Which solvable potential comes closest to a Coulomb potential with a Gaussian core?

In the continuum in three dimensions, H = −½∇² + V(r) in atomic units, with V(r) = −1/r + 10e^(−0.25r²). With n radial nodes, bound the levels (n = 0, ℓ = 3), (n = 0, ℓ = 4), (n = 3, ℓ = 0) and (n = 0, ℓ = 6) by pointwise comparison with solvable potentials. Errors, in brackets, are relative to the binding energy.

Bounds are rounded outwards (lower ones down, upper ones up). Errors and the gap come from the printed numbers; errors marked "under" are worst cases, rounded up.

Let U be V plus the centrifugal term. If U − W ≥ c everywhere, min–max puts each level above c plus W's level, and U − W ≤ c puts it below. Each c is proved in interval arithmetic, for rounded parameters. Only some of the forms tried are listed. On each side the last is the best, leaving aside any that barely improves on a simpler one. Errors are measured from the middle of the node count's interval.

For n = 0, ℓ = 3, U = −1/r + 10e^(−0.25r²) + 6/r², and a validated node count gives −0.031142 < E < −0.031141.
- The Coulomb form, W = ½[s(s − 1)/r² − b/r], has the level ½[−b²/(2n + 2s)²]. With s = 4 and b = 2: W = 6/r² − 1/r and U − W ≥ 0, tightest at r = ∞. Adding ½[−(2/8)²] ≈ −0.031250 gives E ≥ −0.03125 (0.35%).
- From below, the search found no gain from moving s away from 4 in the Coulomb form.
- Kratzer, with s = 7.49 and b = 5.68: W = 24.30505/r² − 2.84/r and U − W ≤ 0.04624, tightest at r ≈ 2.1 and 20. Adding ½[−(5.68/14.98)²] ≈ −0.07189 gives E ≤ −0.0256 (18%).
- The Eckart form, W = ½[s(s − 1)α²/sinh²(αr) − bα coth(αr)], has the level ½[−b²/(2n + 2s)² − α²(n + s)²] if b > 2α(n + s)². With α = 0.027, s = 7.61 and b = 6.62: W = 0.01833511545/sinh²(0.027r) − 0.08937 coth(0.027r) and U − W ≤ 0.08937, tightest at r ≈ 19 and ∞. Adding ½[−(6.62/15.22)² − 0.20547²] ≈ −0.11570 gives E ≤ −0.0263 (16%).
The gap is 16%. This is how far the two best curves lie from U:
r | 8.1 | 12 | 17 | 24 | 32
probability inside r | 2% | 15% | 47% | 84% | 98%
Coulomb, below | 8×10⁻⁷ | under 10⁻¹² | under 10⁻¹² | under 10⁻¹² | under 10⁻¹²
Eckart, above | 0.08353 | 0.01429 | 0.00041 | 0.00195 | 0.00605

For n = 0, ℓ = 4, U = −1/r + 10e^(−0.25r²) + 10/r², and a validated node count gives −0.019999181 < E < −0.019999180.
- Coulomb, with s = 5 and b = 2: W = 10/r² − 1/r and U − W ≥ 0, tightest at r = ∞. Adding ½[−(2/10)²] ≈ −0.020000000 gives E ≥ −0.02000000 (0.0041%).
- Kratzer, with s = 7.88 and b = 4.42: W = 27.1072/r² − 2.21/r and U − W ≤ 0.0214, tightest at r ≈ 28. Adding ½[−(4.42/15.76)²] ≈ −0.03933 gives E ≤ −0.0179 (10%).
- Eckart, with α = 0.014, s = 7.93 and b = 4.79: W = 0.0053855802/sinh²(0.014r) − 0.03353 coth(0.014r) and U − W ≤ 0.03363, tightest at r ≈ 27 and ∞. Adding ½[−(4.79/15.86)² − 0.11102²] ≈ −0.05177 gives E ≤ −0.0181 (9.5%).

For n = 3, ℓ = 0, U = −1/r + 10e^(−0.25r²), and a validated node count gives −0.01743 < E < −0.01742.
- The Pöschl–Teller form, W = ½[α²s(s − 1)/sinh²(αr) − α²b(b + 1) sech²(αr)], has the level ½[−α²(b − s − 2n)²] if b > s + 2n. With α = 0.072, s = 0.94 and b = 7.81: W = −0.0001461888/sinh²(0.072r) − 0.1783454112 sech²(0.072r) and U − W ≥ −0.02428, tightest at r ≈ 5.2 and 32. Adding ½[−(0.072·0.87)²] ≈ −0.00196 gives E ≥ −0.0263 (51%).
- Kratzer, with s = 6.16 and b = 3.19: W = 15.8928/r² − 1.595/r and U − W ≤ 0.00589, tightest at r ≈ 2.0 and 53. Adding ½[−(3.19/18.32)²] ≈ −0.01516 gives E ≤ −0.0092 (47%).

For n = 0, ℓ = 6, U = −1/r + 10e^(−0.25r²) + 21/r², and a validated node count gives −0.0102040817 < E < −0.0102040816.
- Pöschl–Teller, with α = 0.02, s = 4.7 and b = 8.32: W = 0.003478/sinh²(0.02r) − 0.01550848 sech²(0.02r) and U − W ≥ −0.0076307, tightest at r ≈ 35 and 62. Adding ½[−(0.02·3.62)²] ≈ −0.0026209 gives E ≥ −0.010252 (0.47%).
- Coulomb, with s = 7 and b = 2: W = 21/r² − 1/r and U − W ≥ 0, tightest at r = ∞. Adding ½[−(2/14)²] ≈ −0.010204081633 gives E ≥ −0.01020408164 (under 6×10⁻⁷%).
- Pöschl–Teller, with α = 0.017, s = 8.76 and b = 16.7: W = 0.0098227632/sinh²(0.017r) − 0.042712755 sech²(0.017r) and U − W ≤ 0.00009, tightest at r ≈ 53 and ∞. Adding ½[−(0.017·7.94)²] ≈ −0.00911 gives E ≤ −0.0090 (12%).
- Kratzer, with s = 9.11 and b = 3.24: W = 36.94105/r² − 1.62/r and U − W ≤ 0.006546, tightest at r ≈ 2.0. Adding ½[−(3.24/18.22)²] ≈ −0.015811 gives E ≤ −0.00926 (9.3%).

By these comparisons, the step from (n = 0, ℓ = 4) up to (n = 3, ℓ = 0) is between −0.009 and 0.011, which leaves their order open.